Extending a lower bound as orbitals are added: one C=N bond and one C–N σ bond of formamidine

Formamidine (CH₄N₂, SMILES NC=N, with its heavy atoms numbered from the left). Bond lengths in Å: N1–C 1.36; C–N3 1.26. We keep 6 electrons in 6 localized RHF/cc-pVDZ orbitals, and freeze the other 18. Filled in the mean field: 1 = σ(C–N3), 2 = σ(N1–C), 3 = π(C–N3). Empty: 4 = πx*(C–N3), 5 = σ*(C–N3), 6 = σ*(N1–C).

Let a_p and b_p remove an up and a down electron from orbital p, and E_pq = a_p†a_q + b_p†b_q. Then H = Σ h_pq E_pq + ½ Σ (pq|rs) (E_pq E_rs − δ_qr E_ps) is defined by these rounded integrals, with h_pq = h_qp and (pq|rs) = (qp|rs) = (rs|pq). Any others are set to zero. That can drop small repulsion integrals, apart from their mean field, which we add to h. With that and the rounding, this H is only a model of the active space. Energies are in millihartree.
h11 = −3748, h22 = −3230, h33 = −2721, h44 = −2458, h55 = −2277, h66 = −2132, h12 = −92, h15 = −14, h16 = 1, h23 = −3, h25 = −56, h26 = 245, h34 = −67, h46 = −8, h56 = 95
(11|11) = 840, (11|22) = 403, (11|33) = 581, (11|44) = 540, (11|55) = 741, (11|66) = 457, (22|22) = 803, (22|33) = 344, (22|44) = 444, (22|55) = 424, (22|66) = 705, (33|33) = 524, (33|44) = 483, (33|55) = 552, (33|66) = 375, (44|44) = 518, (44|55) = 545, (44|66) = 473, (55|55) = 714, (55|66) = 475, (66|66) = 686
(12|12) = 9, (13|13) = 74, (14|14) = 24, (15|15) = 161, (16|16) = 19, (23|23) = 8, (24|24) = 18, (25|25) = 16, (26|26) = 163, (34|34) = 134, (35|35) = 31, (36|36) = 10, (45|45) = 41, (46|46) = 30, (56|56) = 29
(11|15) = −45, (11|16) = 22, (11|25) = 27, (11|26) = −94, (11|34) = −28, (11|56) = −8, (22|12) = 7, (22|15) = 81, (22|16) = −30, (22|25) = −15, (22|26) = 50, (22|34) = 96, (22|56) = −7, (33|15) = −50, (33|16) = 10, (33|25) = 17, (33|26) = −63, (33|34) = −58, (33|56) = −7, (44|12) = 3, (44|15) = 11, (44|16) = 3, (44|25) = 6, (44|26) = −68, (44|34) = 16, (55|15) = −38, (55|16) = 18, (55|25) = 18, (55|26) = −97, (55|34) = −23, (66|12) = 6, (66|15) = 87, (66|16) = −19, (66|25) = −11, (66|26) = 13, (66|34) = 95
(12|15) = 11, (12|16) = −10, (12|25) = 9, (12|26) = −10, (12|34) = 7, (12|56) = −12, (13|23) = 7, (13|24) = 13, (13|35) = −6, (13|36) = −7, (13|45) = 49, (13|46) = −14, (14|23) = 7, (14|24) = 7, (14|35) = 27, (14|36) = −6, (14|45) = 7, (14|46) = −10, (15|16) = −8, (15|25) = −8, (15|26) = −30, (15|34) = 112, (15|56) = 12, (16|25) = −9, (16|26) = −5, (16|34) = −7, (16|56) = 18, (23|24) = 10, (23|35) = 6, (23|36) = −8, (23|45) = 6, (23|46) = −14, (24|35) = 6, (24|36) = −11, (24|45) = 11, (24|46) = −17, (25|26) = −6, (25|34) = −9, (25|56) = −18, (26|34) = −27, (26|56) = −9, (34|56) = 11, (35|36) = −6, (35|46) = −8, (36|45) = −7, (36|46) = 15, (45|46) = −12

We have numbered the empty orbitals roughly in order of falling occupation, from a preliminary diagonalization of the whole active space. We begin with orbitals 1 to 5, dropping every term of H that has another, and then bring back orbital 6. H, E₀, the operators and the sums over orbitals always refer to the orbitals kept so far.

E₀ is the lowest energy of this finite-basis H for 6 electrons with total spin 0. ⟨H⟩ is linear in the moments γ_pq = ⟨E_pq⟩ and Γ(pq|rs) = ⟨E_pq E_rs⟩ − δ_qr γ_ps, the spin-free one- and two-electron reduced density matrices (RDMs). As H is real, we can take the state to be real, with γ_pq = γ_qp and Γ(pq|rs) = Γ(rs|pq) = Γ(qp|sr). Minimizing ⟨H⟩ over all values of the moments that meet a chosen set of necessary conditions is a semidefinite program, and gives a lower bound (the variational 2-RDM method, or bootstrap).

Our operators are the excitations E_pq, the triplet excitations M_pq = √6 b_p†a_q, the singlet pairs S_pq = b_q a_p + b_p a_q, the triplet pairs T_pq = √6 a_q a_p, the hole pairs S† and T†, and c_p = √2 a_p and c†. The square roots only clear fractions. Averaging a state over all directions of its spin leaves γ and Γ unchanged, so we always do so, for trial states too. Then γ and Γ determine the averages of our operators' products. Normal ordering gives
⟨E_pq†E_rs⟩ = δ_pr γ_qs + Γ(qp|rs)
⟨M_pq†M_rs⟩ = 3δ_pr γ_qs − Γ(qp|rs) − 2Γ(qs|rp)
⟨S_pq†S_rs⟩ = Γ(pr|qs) + Γ(ps|qr)

The N-representability conditions that we impose are:
- Sum rules, two for the number of electrons and one for the total spin: Σ γ_pp = 6, Σ_r Γ(pq|rr) = 5γ_pq and Σ_r Γ(pr|rq) = −γ_pq.
- Box bounds: 0 ≤ γ_pp ≤ 2, 0 ≤ Γ(pp|qq) ≤ 4, and any other γ is within ±1 and Γ within ±2.
- ⟨A†A⟩ ≥ 0 for each single operator A above.
- The square O†O has ⟨O†O⟩ ≥ 0 for every real combination O of the operators in a chosen basis, so that their moment matrix ⟨A†B⟩ is positive semidefinite. It has a block for each type of operator, and the constant 1 counts as type E. Complete blocks give the P (S, T), Q (S†, T†) and G (E, M) conditions.

This H is small enough to diagonalize, so we do that first. To make a trial state, we take the main kets of the exact lowest state, and optimize and round their amplitudes. This trial state, which we don't normalize, gives an upper bound. In its kets, pq creates the singlet pair a_p†b_q† + a_q†b_p†, and pp creates a_p†b_p†.
ψ = 500|11 22 33⟩ − 73|11 22 44⟩ − 26|22 33 55⟩ − 15|15 22 34⟩ + 12|11 22 34⟩ + 10|13 22 45⟩ − 8|11 22 55⟩ + 6|22 44 55⟩ − 5|22 33 44⟩ − 4|11 33 44⟩ + 3|11 25 34⟩ + 3|15 22 44⟩
Its energy is U ≈ −12147.405, and its correlation energy, counted from its first ket, is 46. The orbitals hold 1.99, 2.00, 1.95, 0.05 and 0.01 electrons. By the gap we mean U minus the lower bound, and by a gain or loss a rise or fall of the lower bound. We also solve with complete blocks beforehand, and use that bound and E₀ to judge our progress and decide when to stop.

We start with the operators that come nearest to annihilating ψ, those whose ⟨A†A⟩ in ψ is under 0.3 times its average over all states with this number and spin:
Block E: all but the constant, E11, E22, E33, E41, E42, E43, E51, E52 and E53
Block M: all but M41, M42, M43, M51, M52 and M53
Block S: all but S11, S12, S13, S22, S23 and S33
Block S†: all but S44†, S45† and S55†
Block T: all but T12, T13 and T23
Block T†: all but T45†
Block c: c4, c5
Block c†: c1†, c2†, c3†
The bound is then −13547.

At each step we look for single operators or small groups that would rule out the current minimizer, and shortlist them, mainly by cheap estimates that use ψ. We try each candidate by solving again, and keep the one that raises the bound most per operator. Those that we show or work through are picked afterwards: the winner, and a sample that favours large gains and violations. Choices are made before rounding, and ties or very near ties are broken arbitrarily. Gains, losses and computed bounds follow from the rounded gaps, so a very small gain or loss shows as zero. Moments, matrix entries, weights and other diagnostics are each rounded from unrounded values, so they can disagree in the last digits, or show as zero when small. Numbers are computed in floating point unless they are called proved. Proved bounds are rounded outwards, and the windows between them come from the printed numbers, as do percentages. By the minimizer we mean the optimal moments, taken near their analytic centre if they aren't unique.

In tables, O combines the new operators, and perhaps some already in the basis, so that its square has a negative average at the minimizer.

Steps 1 to 9, showing only what we keep:
step | gap | add | O | ⟨O†O⟩ | in ψ | gain
1 | 1400 | E51 | E15 − E25 + E51 | −6.0 | 1.8 | 697
2 | 703 | M43 | M34 − 0.7 M43 | −6.0 | 1.8 | 353
3 | 350 | M53 | M35 − 0.7 M53 | −5.9 | 2.7 | 152
4 | 198.0 | S44† | S11† + S12† + S44† | −12 | 3.8 | 109.9
5 | 88.1 | E43 | E15 + 0.9 E34 + 0.4 E43 + 0.3 E51 | −0.34 | 0.14 | 41.9
6 | 46.2 | S55† | S22† + 0.6 S55† | −3.4 | 1.4 | 37.5
7 | 8.72 | M51 | M15 + 0.7 M34 − 0.2 M43 − 0.1 M51 | −0.065 | 0.042 | 3.86
8 | 4.86 | E11 | E34 + 0.15 E43 + 0.1 E51 − 0.05 E11 | −0.0086 | 0.0060 | 1.10
9 | 3.76 | S11, S33 | S55 + 0.7 S44 + 0.1 S33 + 0.07 S11 | −0.042 | 0.0021 | 1.51

With 10 operators added, the gap is 2.251. We stop here, and accept this gap against the 1.266 that complete blocks would leave. We try removing each operator in turn, and drop 33 that add little. We keep these, with a gap of 2.360:
Block E: all but the constant, E12, E22, E33, E41, E42, E52 and E53
Block M: M11, M12, M14, M15, M21, M24, M25, M34, M43, M44, M51, M53, M55
Block S: S11, S33, S44, S55
Block S†: all but S13†, S14† and S45†
Block T†: all but T12†, T25† and T45†

The sum-of-squares certificate for the conditions that we chose, rounded to rational numbers and verified in exact arithmetic, proves E₀ ≥ −12149.766.

With the trial state, we have proved −12149.766 ≤ E₀ ≤ −12147.405, a window of 2.361, or 5.1% of ψ's correlation energy. Our earlier diagonalization gave E₀ ≈ −12147.660, so the lower bound is off by 2.106 and the upper by 0.255.

Now bring back orbital 6, σ*(N1–C). That can lower E₀, so the last lower bound need not hold.

As before, we first diagonalize H, solve with complete blocks, and make a trial state:
ψ = 500|11 22 33⟩ − 73|11 22 44⟩ − 34|11 33 66⟩ − 26|22 33 55⟩ − 15|15 22 34⟩ + 12|11 22 34⟩ + 11|13 22 45⟩ − 8|11 22 55⟩ − 6|11 23 46⟩ + 6|22 44 55⟩ + 5|11 44 66⟩ − 5|22 33 44⟩ + 3|11 25 34⟩ − 3|11 33 44⟩ + 3|15 22 44⟩ − 3|22 33 66⟩ + 2|11 33 56⟩ − 2|12 33 56⟩ − 2|12 33 66⟩ − 2|13 22 46⟩ + 2|15 26 33⟩ + 2|22 33 56⟩ + 2|33 55 66⟩ + |15 34 66⟩
Its energy is U ≈ −12160.408, and its correlation energy, counted from its first ket, is 59. The orbitals hold 1.99, 1.99, 1.95, 0.05, 0.01 and 0.01 electrons.

With the basis that we have, the bound is −16917.

The dual solution is a certificate: it writes ⟨H⟩ as the bound plus nonnegative terms, such as weighted squares. A term's slack is its value in ψ, so the slacks add up to the gap and show where the bound, or ψ, falls short. In a tight certificate, an operator's square can therefore have a large weight only if the operator nearly annihilates ψ. A certificate's split into squares isn't unique, so squares that we quote in different places can come from different splits.

No operator in the basis acts on the new orbital yet. So for as long as box bounds account for over 30% of the gap, we try whole classes of operators that do, and keep the class that gains most per operator if it closes at least a fifth of the gap. The gap is 4757.
Slack in each block or other part of the certificate, leaving out any that rounds to zero: box bounds 4575, single operators 8, E 94, M 42, S 3, S† 21, T† 14.
Terms with most slack, taking at most one from each block: 222(2 + Γ(22|26)) has 444; 163(2 + Γ(26|26)) has 304.
The off-diagonal moments that lower the minimizer's energy most, relative to ψ, are Γ(26|55) = 2 (0.00 in ψ; coefficient −194 in ⟨H⟩, counting every term with this moment), Γ(11|26) = 2 (0.00 in ψ; coefficient −188 in ⟨H⟩), Γ(15|66) = −2 (0.00 in ψ; coefficient 174 in ⟨H⟩) and Γ(26|26) = −2 (−0.13 in ψ; coefficient 163 in ⟨H⟩).
add | gain
E16, E26, E36, E46, E56 | 2319
E16, E26, E36, E46, E56, E61, E62, E63, E64, E65, E66 | 4286
E61, E62, E63, E64, E65 | 2092
M16, M26, M36, M46, M56 | 2391
M16, M26, M36, M46, M56, M61, M62, M63, M64, M65, M66 | 3783
M61, M62, M63, M64, M65 | 1957
S16, S26, S36, S46, S56, S66 | 1390
S16†, S26†, S36†, S46†, S56†, S66† | 3269
T16, T26, T36, T46, T56 | 117
T16†, T26†, T36†, T46†, T56† | 117
We keep S16†, S26†, S36†, S46†, S56† and S66†.

The gap is 1488.
Off the diagonal, the energy is lowered most by Γ(26|55) = 2 (0.00 in ψ; coefficient −194 in ⟨H⟩), Γ(11|26) = 1.99 (0.00 in ψ; coefficient −188 in ⟨H⟩) and γ56 = −1 (0.00 in ψ; coefficient 190 in ⟨H⟩).
add | gain
E16, E26, E36, E46, E56 | 1176
E16, E26, E36, E46, E56, E61, E62, E63, E64, E65, E66 | 1457
E61, E62, E63, E64, E65 | 939
M16, M26, M36, M46, M56 | 914
M16, M26, M36, M46, M56, M61, M62, M63, M64, M65, M66 | 1334
M61, M62, M63, M64, M65 | 734
S16, S26, S36, S46, S56, S66 | 257
T16, T26, T36, T46, T56 | 45
T16†, T26†, T36†, T46†, T56† | 406
We keep E16, E26, E36, E46 and E56.

Steps 1 to 7, showing only what we keep:
step | gap | add | O | ⟨O†O⟩ | in ψ | gain
1 | 312 | E66 | E66 + 0.9 E15 + 0.4 E43 | −1.4 | 0.23 | 148
2 | 164.2 | S66 | S44 + S66 | −5.3 | 0.11 | 55.8
3 | 108.4 | M16 | M16 + 0.5 M43 | −2.8 | 1.4 | 47.6
4 | 60.8 | E22 | E11 − E22 − 0.9 E34 − 0.9 E66 − 0.8 E26 | −0.33 | 0.062 | 24.2
5 | 36.6 | E62 | E26 − 0.9 E15 + 0.2 E62 − 0.1 E43 − 0.1 E51 | −0.068 | 0.035 | 8.7
6 | 27.90 | E65 | E16 + E65 | −0.21 | 0.015 | 7.01
7 | 20.89 | E64 | E35 − 0.8 E64 | −0.21 | 0.034 | 4.69

If a square averages to −v at the minimizer, forcing it up to zero should raise the bound by about kv²/2, where k is its stiffness. A new operator often gains more than that, since it allows other squares too. One extra solve gives the stiffness of every square: 1/k = gᵀ(∇²Φ)⁻¹g, where g is the gradient of that average with respect to the independent moments, and Φ = −μ Σ log det is the interior-point solver's barrier, summed over the blocks and scalar inequalities, at the central path's point with μ = gap/200.

Step 8. The gap is 16.20. We try 30 candidates, and show 8.
Off the diagonal, the energy is lowered most by Γ(26|26) = −0.19 (−0.13 in ψ; coefficient 163 in ⟨H⟩), Γ(15|34) = −0.194 (−0.160 in ψ; coefficient 224 in ⟨H⟩) and Γ(15|22) = −0.040 (−0.011 in ψ; coefficient 162 in ⟨H⟩).
add | lowest eigenvector of the enlarged matrix | eigenvalue −v | eigenvector's square in ψ | k | kv²/2 | gain
1 | 0.5 E66 − 0.2 E25 + 0.2 E34 − 0.6 + … | −0.0070 | 0.0071 | 16000 | 0.39 | 2.20
E61 | 0.7 E25 − 0.5 E16 + 0.3 E26 − 0.06 E61 + … | −0.0067 | 0.0088 | 3200 | 0.07 | 0.53
M22 | 0.7 M22 − 0.5 M55 − 0.4 M11 − 0.2 M44 + … | −0.013 | 0.0045 | 6200 | 0.52 | 0.94
M26 | 0.7 M26 − 0.5 M34 + 0.4 M16 − 0.4 M15 + … | −0.050 | 0.042 | 750 | 0.94 | 1.83
M26, M62 | 0.7 M26 − 0.5 M34 − 0.4 M15 + 0.1 M43 + … | −0.12 | 0.038 | 320 | 2.3 | 3.45
M66 | 0.6 M15 − 0.5 M66 − 0.3 M44 − 0.3 M55 + … | −0.0079 | 0.0056 | 3400 | 0.11 | 0.33
S22 | S66 + 0.2 S55 + 0.09 S22 + 0.04 S11 + … | −0.030 | 0.0078 | 2400 | 1.1 | 0.85
T26† | 0.7 T26† − 0.7 T34† − 0.1 T15† + 0.03 T24† + … | −0.014 | 0.0025 | 2400 | 0.24 | 0.25
We keep the constant.

Step 9. The gap is 14.00. We try 30 candidates, and show 8.
Terms with most slack: the square of S22† − 0.38 S12† + 0.38 S11† + 0.21 S26† + … with weight 142 has 1.4; the square of M55 + 0.63 M11 − 0.48 M12 + 0.35 M44 + … with weight 53 has 1.0.
add | eigenvector | −v | in ψ | k | kv²/2 | gain
E42 | 0.9 E36 − 0.4 E35 + 0.2 E64 − 0.09 E42 + … | −0.017 | 0.016 | 3700 | 0.53 | 0.69
E52 | 0.7 E16 + 0.6 E34 + 0.3 E15 − 0.05 E52 + … | −0.0046 | 0.0072 | 5500 | 0.06 | 0.42
M22 | 0.7 M22 − 0.5 M55 − 0.3 M11 − 0.2 M44 + … | −0.015 | 0.0047 | 8000 | 0.90 | 0.97
M26 | 0.7 M26 − 0.5 M34 − 0.4 M15 + 0.3 M16 + … | −0.050 | 0.032 | 840 | 1.1 | 1.77
M26, M62 | 0.7 M26 − 0.5 M34 − 0.4 M15 + 0.1 M43 + … | −0.12 | 0.028 | 370 | 2.7 | 3.50
M36 | 0.8 M14 − 0.4 M36 + 0.2 M15 + 0.1 M34 + … | −0.010 | 0.0065 | 980 | 0.05 | 0.06
S22 | 0.9 S66 + 0.4 S55 + 0.3 S44 + 0.09 S22 + … | −0.019 | 0.0071 | 2300 | 0.42 | 0.59
T36† | 0.7 T13† + 0.4 T14† + 0.3 T24† − 0.2 T36† + … | −0.0075 | 0.011 | 3000 | 0.08 | 0.13
We keep M26, which moves an electron from σ*(N1–C) to σ(N1–C) and flips its spin. Since M26 takes an electron from the nearly empty σ*(N1–C), it nearly annihilates ψ, and its square averages to only 0.029 there. The new certificate has M26 in the square of M15 + 0.47 M34 − 0.39 M26 − 0.13 M43 + …, with weight 73, and its cross terms with M26 supply −15 of the coefficient −22 of Γ(24|36) in ⟨H⟩.

Step 10. The gap is 12.23. We try 29 candidates, and show 10.
(a) The minimizer has Γ(56|65) = −0.006 (0.000 in ψ; coefficient 29 in ⟨H⟩) and Γ(55|56) = −0.006 (0.000 in ψ; coefficient 0 in ⟨H⟩). For A = E56, B = E12 and C = E55,
⟨A†A⟩ = γ66 + Γ(56|65) = 0.0089
⟨A†B⟩ = Γ(12|65) = 0.0077, ⟨B†B⟩ = γ22 + Γ(12|21) = 0.012
⟨A†C⟩ = γ56 + Γ(55|56) = −0.0107, ⟨B†C⟩ = Γ(12|55) = 0.0061, ⟨C†C⟩ = γ55 + Γ(55|55) = 0.026
So O = A − 0.7B + 0.5C has ⟨O†O⟩ = −0.0045, against 0.014 in ψ.
Adding E12 would give the enlarged matrix the lowest eigenvalue −0.0071, whose eigenvector's square has stiffness 13000, which suggests a gain of 0.33. It gains 0.66.
(b) The minimizer has Γ(26|26) = −0.177 (−0.13 in ψ; coefficient 163 in ⟨H⟩), Γ(22|22) = 1.98 and Γ(66|66) = 0.0094. For O = S66 + 0.1 S22,
⟨O†O⟩ = 2Γ(66|66) + 0.02Γ(22|22) + 0.4Γ(26|26) = 0.0188 + 0.0396 − 0.0708 = −0.0124, against 0.0045 in ψ.
Adding S22 would give eigenvalue −0.022 and stiffness 1800, so we expect 0.44. It gains 0.46.
(c) The minimizer has Γ(26|26) = −0.18 (−0.13 in ψ; coefficient 163 in ⟨H⟩) and Γ(16|26) = 0.06 (0.01 in ψ; coefficient −10 in ⟨H⟩). For A = M26, B = M16 and C = M62,
⟨A†A⟩ = 3γ66 − 2Γ(22|66) − Γ(26|62) = 0.037
⟨A†B⟩ = −2Γ(12|66) − Γ(16|62) = 0.003, ⟨B†B⟩ = 3γ66 − 2Γ(11|66) − Γ(16|61) = 0.02
⟨A†C⟩ = −3Γ(26|26) = 0.53, ⟨B†C⟩ = −3Γ(16|26) = −0.18, ⟨C†C⟩ = 3γ22 − 2Γ(22|66) − Γ(26|62) = 5.94
So O = A − 0.5B − 0.1C has ⟨O†O⟩ = −0.026, against 0.0066 in ψ.
Adding M62 would give eigenvalue −0.040 and stiffness 1700, so we expect 1.4. It gains 1.73.
Gains from other candidates: E42 → 0.53; E42 and E63 → 1.07; E53 → 0.20; M35, M36 and M41 → 0.34; M41 → 0.02; S56 → 0.33; T16, T25 and T26 → 0.54.
We keep M62, which moves an electron from σ(N1–C) to σ*(N1–C) and flips its spin. To see why M26 and M62 go together, note that M26|11 33 66⟩ = −M62|11 22 33⟩. These kets have amplitudes −34 and 500 in ψ, so they cancel in M26 − 0.068 M62. Its square averages to 0.0012 in ψ, against 0.029 for M26 alone. The new certificate has M62 in the square of M26 − 0.2 M15 − 0.12 M25 − 0.09 M62 + …, with weight 121, and its cross terms with M62 supply 63 of the coefficient 163 of Γ(26|26) in ⟨H⟩.

Step 11. The gap is 10.50. We try 29 candidates.
Slack by part: single operators 0.4, E 4.5, M 2.4, S 0.1, S† 2.7, T† 0.4.
Off the diagonal, the energy is lowered most by Γ(15|34) = −0.185 (−0.160 in ψ; coefficient 224 in ⟨H⟩), Γ(26|26) = −0.165 (−0.135 in ψ; coefficient 163 in ⟨H⟩) and Γ(15|22) = −0.035 (−0.011 in ψ; coefficient 162 in ⟨H⟩).
As a check, we then solve for each operator not yet in block M, with these gains: M13 → 0.00; M22 → 0.67; M23 → 0.00; M31 → 0.00; M32 → 0.00; M33 → 0.89; M35 → 0.00; M36 → 0.22; M41 → 0.06; M42 → 0.04; M45 → 0.00; M46 → 0.01; M52 → 0.13; M54 → 0.00; M56 → 0.05; M61 → 0.56; M63 → 0.10; M64 → 0.02; M65 → 0.12; M66 → 0.54.
And for each not yet in block S: S12 → 0.19; S13 → 0.00; S14 → 0.00; S15 → 0.00; S16 → 0.01; S22 → 0.51; S23 → 0.00; S24 → 0.00; S25 → 0.01; S26 → 0.36; S34 → 0.05; S35 → 0.00; S36 → 0.00; S45 → 0.00; S46 → 0.00; S56 → 0.29.
And for each not yet in block T†: T12† → 0.01; T16† → 0.05; T25† → 0.01; T26† → 0.08; T36† → 0.03; T45† → 0.03; T46† → 0.06; T56† → 0.01.
The best of these is also the best of our candidates. We keep M33, which flips the spin in π(C–N3). The new certificate has M33 in the square of M11 + 0.88 M33 + 0.83 M55 + 0.75 M44 + …, with weight 62.

Steps 12 and 13, showing only what we keep:
step | gap | add | O | ⟨O†O⟩ | in ψ | gain
12 | 9.61 | E52 | E15 − 0.7 E25 − 0.6 E14 + 0.1 E43 + 0.07 E51 − 0.05 E52 | −0.0028 | 0.0069 | 0.75
13 | 8.86 | E42, E63 | E14 + 0.8 E35 − 0.1 E63 + 0.06 E42 | −0.020 | 0.024 | 1.29

With 25 operators added, the gap is 7.57. We stop here to keep the program small. We try removing each operator in turn, and drop 12 that add little. We keep these, with a gap of 7.74:
Block E: all but E12, E33, E41, E53 and E61
Block M: M11, M12, M14, M15, M16, M21, M25, M26, M33, M34, M43, M44, M51, M53, M55, M62
Block S: S11, S33, S44, S55, S66
Block S†: all but S13†, S14†, S23†, S24†, S25†, S35†, S36†, S45† and S46†
Block T†: T15†, T34†

The sum-of-squares certificate for the conditions that we chose, rounded to rational numbers and verified in exact arithmetic, proves E₀ ≥ −12168.15. These are some of its main squares:
weight | operator | slack
592 | E15 + 0.25 E34 + 0.19 E66 − 0.41 + … | 0.6
444 | E26 + 0.1 E22 − 0.09 E16 + 0.08 E62 + … | 0.2
323 | E66 + 0.99 E22 − 0.28 E56 − 1.77 + … | 0.6
117 | M26 + 0.21 M55 + 0.21 M44 + 0.19 M33 + … | 0.3
76 | M15 + 0.58 M34 − 0.14 M16 + 0.13 M33 + … | 0.2
Since E15 puts an electron into the nearly full σ(C–N3), it nearly annihilates ψ, and its square averages to only 0.019 there.
Note that E26|11 33 66⟩ = E62|11 22 33⟩. These kets have amplitudes −34 and 500 in ψ, so they cancel in E26 + 0.068 E62. Its square averages to 0.00065 in ψ, against 0.010 for E26 alone.
The sum E22 + E66 counts the electrons in σ(N1–C) and σ*(N1–C) together, and that number fluctuates much less than its parts: its variance is 0.00057 in ψ, against 0.019 for E66 alone.

With the trial state, we have proved −12168.15 ≤ E₀ ≤ −12160.40, a window of 7.75, or 13% of ψ's correlation energy. Our earlier diagonalization gave E₀ ≈ −12160.98, so the lower bound is off by 7.17 and the upper by 0.58.

Here is a summary, with the gaps that complete blocks would leave, alone and with the T1 and T2 conditions (⟨O†O + OO†⟩ ≥ 0 for every cubic O):
orbitals | operators kept | gap | with P, Q and G | with T1 and T2 too
5 | 54 | 2.360 | 1.266 | 0.259
6 | 67 | 7.74 | 4.20 | 0.639